Bazley's bounds for two electrons on a 4-sphere

Two electrons on the surface of a 4-sphere in ℝ⁵ have H = −½(∇₁² + ∇₂²) + V, with V = 0.8/r along the chord r, for unit radius. For a radius of 0.8 bohr the energy is E/0.64 hartree. E is the third level of symmetry ¹P°, whose states are functions of r times z₁ + z₂.

Bounds are rounded outwards (lower ones down, upper ones up). Gaps and other percentages come from the printed numbers.

Write the state as f(r) times the free state with orbital momenta 0 and 1. On f, H = 2 + K + V, and means ⟨…⟩ have the weight r³(4 − r²)² on [0, 2]. Here Krᵏ = ¼k(k + 8) rᵏ − k(k + 2) rᵏ⁻², so Kr² = −8 + 5r² and Kr⁴ = −24r² + 12r⁴. ⟨Krᵏ⟩ = 0 and ⟨r⟩ = 128/105 give ⟨r²⟩ = 8/5, ⟨r³⟩ = 512/231, ⟨r⁴⟩ = 16/5, ⟨r⁵⟩ = 2048/429, ⟨r⁶⟩ = 256/35, ⟨r⁷⟩ = 8192/715, ⟨r⁸⟩ = 128/7 and ⟨r⁹⟩ = 32768/1105.

K has eigenfunctions f₀ = 1, f₁ = 1 − (5/8)r² and f₂ = 1 − (3/2)r² + (7/16)r⁴, at 0, 5 and 12, and ⟨f₁²⟩ = ⟨1 − (5/4)r² + (25/64)r⁴⟩ = 1 − 2 + 5/4 = 1/4 and ⟨f₂²⟩ = ⟨1 − 3r² + (25/8)r⁴ − (21/16)r⁶ + (49/256)r⁸⟩ = 1 − 24/5 + 10 − 48/5 + 7/2 = 1/10. If P projects on the first n, Schwarz's inequality gives Bazley's V ≥ P(PV⁻¹P)⁻¹P. K plus this smaller operator is an n × n matrix with all other levels untouched, so its levels are lower bounds. V⁻¹ = r/0.8 needs
⟨f₀|r|f₀⟩ = ⟨r⟩ = 128/105
⟨f₀|r|f₁⟩ = ⟨r − (5/8)r³⟩ = 128/105 − 320/231 = −64/385
⟨f₁|r|f₁⟩ = ⟨r − (5/4)r³ + (25/64)r⁵⟩ = 128/105 − 640/231 + 800/429 = 224/715
⟨f₀|r|f₂⟩ = ⟨r − (3/2)r³ + (7/16)r⁵⟩ = 128/105 − 256/77 + 896/429 = −256/15015
⟨f₁|r|f₂⟩ = ⟨r − (17/8)r³ + (11/8)r⁵ − (35/128)r⁷⟩ = 128/105 − 1088/231 + 256/39 − 448/143 = −128/2145
⟨f₂|r|f₂⟩ = ⟨r − 3r³ + (25/8)r⁵ − (21/16)r⁷ + (49/256)r⁹⟩ = 128/105 − 512/77 + 6400/429 − 10752/715 + 6272/1105 = 1536/12155.
Normalized, V⁻¹ ≈ [[1.524, −0.4156, −0.06739], [−0.4156, 1.566, −0.4718], [−0.06739, −0.4718, 1.580]], which is inverted before rounding.
For n = 3, inverting and adding K gives [[0.7206, 0.2202, 0.0965], [0.2202, 5.7688, 0.2390], [0.0965, 0.2390, 12.7086]], with third eigenvalue 12.718 < 21, so E − 2 ≥ 12.717.

Rayleigh–Ritz in the same functions gives upper bounds. Here are the bounds on E − 2, with gaps relative to V's shift of this level, about 0.881.
n | lower | upper | gap
3 | 12.717 | 12.905 | 21%
4 | 12.813 | 12.886 | 8.3%
8 | 12.870 | 12.882 | 1.4%
16 | 12.8792 | 12.8808 | 0.18%
32 | 12.88054 | 12.88076 | 0.025%
The last step divides the gap by 0.18/0.025 ≈ 7.2 ≈ 2^2.8, and 97% of the rest is the lower bound's, measured from the middle of the final enclosure. Even functions miss the cusp f′(0)/f(0) = 4/15. Inner projections and Rayleigh–Ritz on 8 powers of r, odd ones included (30 ms), give 12.88075292959 ≤ E − 2 ≤ 12.88075293018. Altogether 14.88075292959 ≤ E ≤ 14.88075293018.